48 bosons on Haldane's sphere at 2l = 13 with Coulomb repulsion

N = 48 bosons share the 14 orbitals of one Landau level on a sphere, a finite shell with l = 13/2. That is one flux quantum below the value 2l = (1/3) N − 2 of the Read–Rezayi ν = 3 state. With n_m the number of pairs of angular momentum 2l − m (m even), and Haldane's pseudopotentials V_m as coefficients,
H = 0.949 n₀ + 0.3697 n₂ + 0.2809 n₄ + 0.2424 n₆ + 0.2217 n₈ + 0.2102 n₁₀ + 0.2045 n₁₂.
These are the rounded values for 1/r (in units of e²/εℓ) in the n = 0 Landau level, with r the chord in magnetic lengths ℓ and radius √(13/2). There is no neutralizing background. Bound the ground-state energy E.

Bounds are rounded outwards (lower ones down, upper ones up), and the certificate's constant down. Gaps come from the printed numbers.

The 7 numbers n_m ≥ 0 sum to 1128. Spread evenly over the pair states they give 511.60, the mean energy of all 6.6×10¹² states. The occupations 0 14 0 0 0 0 0 22 0 0 0 0 12 0 of the L_z orbitals give E ≤ 444.86. An unrestricted condensate (0.1 s) gives E ≤ 449.17. Gaps to the best upper bound are given as shares of the 66.74 gained below that mean.

Minimizing ⟨H⟩ over mean n_m, under conditions that every state obeys, bounds E from below. The rank-k density multipole has the square G_k = 48 + 2 Σ R_k(m) n_m ≥ 0, where the 6j symbol in R_k(m) = 14(−1)^m{13/2 13/2 13−m; 13/2 13/2 k} makes it a polynomial in x = (13 − m)(14 − m)/97.5 − 1: R₁ = x, R₂ = (195 x² + 2 x − 65)/128.
With G₁ alone, the minimum 329.79 has n₂ = 1020/7 and n₄ = 6876/7, where R₁ ≈ 0.354, −0.077 and G₁ = 0. Dually, with rounded multipliers, every V_m ≥ 0.2967 + 0.2061 R₁, and Σ R_k n_m ≥ −24, so E ≥ 1128·0.2967 − 24·0.2061 ≥ 329.73.
With G₁ and G₂ alone, the minimum 360.45 has n₂ ≈ 731.47, n₄ ≈ 116.96 and n₁₂ ≈ 279.57, where R₂ ≈ −0.312, −0.500, 0.938 and G₁ = G₂ = 0. Dually, again with rounded multipliers, every V_m ≥ 0.3246 + 0.1800 R₁ + 0.0598 R₂, so E ≥ 1128·0.3246 − 24·0.2398 ≥ 360.39.
With G₁, …, G₃ alone, the minimum 420.52 has n₀ ≈ 129.48, n₂ ≈ 496.88, n₆ ≈ 132.18 and n₈ ≈ 369.46, where R₃ ≈ 0.421, −0.450, 0.455, 0.231 and G₁ = G₂ = G₃ = 0.
With G₁, …, G₄ alone, the minimum 428.14 has n₀ ≈ 148.40, n₂ ≈ 432.16, n₆ ≈ 374.75, n₈ ≈ 80.51 and n₁₂ ≈ 92.18, where R₄ ≈ 0.234, −0.112, −0.128, −0.441, 0.795 and G₁ = G₂ = G₃ = G₄ = 0.
Each row gives the bound, and the multipole that its minimum violates most, both from unrounded n_m.
conditions | E ≥ | gap | worst multipole | time
G_k, k ≤ 1 | 329.79 | 172% | G₂ = −1025 | <1 ms
G_k, k ≤ 2 | 360.45 | 126% | G₃ = −1080 | <1 ms
G_k, k ≤ 3 | 420.52 | 36% | G₄ = −362 | <1 ms
G_k, k ≤ 4 | 428.14 | 25% | all ≥ 0 | <1 ms
Onsager's choice, subtracting the potential's own multipole expansion, gives 420.31 (gap 37%).

A rounded certificate for the full linear program subtracts
0.178 G₁ + 0.133 G₂ + 0.072 G₃ + 0.021 G₄
from H, leaving the constant −19.392000 and pair energies ≥ 0.396168. So E ≥ 1128·0.396168 − 19.392000 ≥ 427.48. The best trial state's excess of 17.38 over that sits, by unrounded values, in G₁ (33%), G₂ (29%), G₃ (22%), n₄ (7%) and G₄ (5%), with the other 4% in smaller terms. The unrounded certificate, which isn't printed, proves the stronger 428.14.

In all, 428.14 ≤ E ≤ 444.86, with the lower bound from the unrounded certificate.

The mean n_m at each optimum, and the structure factor from all the unrounded n_m (uncertified):
m | x | spread evenly | linear program | best trial
0 | 0.87 | 290.06 | 148.40 | 178.78
2 | 0.35 | 247.09 | 432.16 | 376.00
4 | −0.08 | 204.11 | 0 | 75.95
6 | −0.43 | 161.14 | 374.75 | 293.15
8 | −0.69 | 118.17 | 80.51 | 111.80
10 | −0.88 | 75.20 | 0 | 22.77
12 | −0.98 | 32.23 | 92.18 | 69.55
G_k/48 for k = 1, …, 12, linear program: 0, 0, 0, 0, 0.45, 15.42, 6.18, 0.99, 0.60, 5.22, 8.34, 1.80.
Best trial: 0.66, 0.79, 1.12, 0.94, 2.09, 11.44, 5.26, 2.60, 1.89, 4.52, 7.04, 2.88.

Adding ⟨H⟩ ≤ 444.86 and extremizing each quantity proves that every ground state has 148.40 ≤ ⟨n₀⟩ ≤ 192.93, 199.77 ≤ ⟨n₂⟩ ≤ 449.26, ⟨G₆⟩ ≤ 755.80 and G₁ ≤ 94.0. As L(L + 1) = 48.75 G₁, its angular momentum is L ≤ 67, out of a possible 312.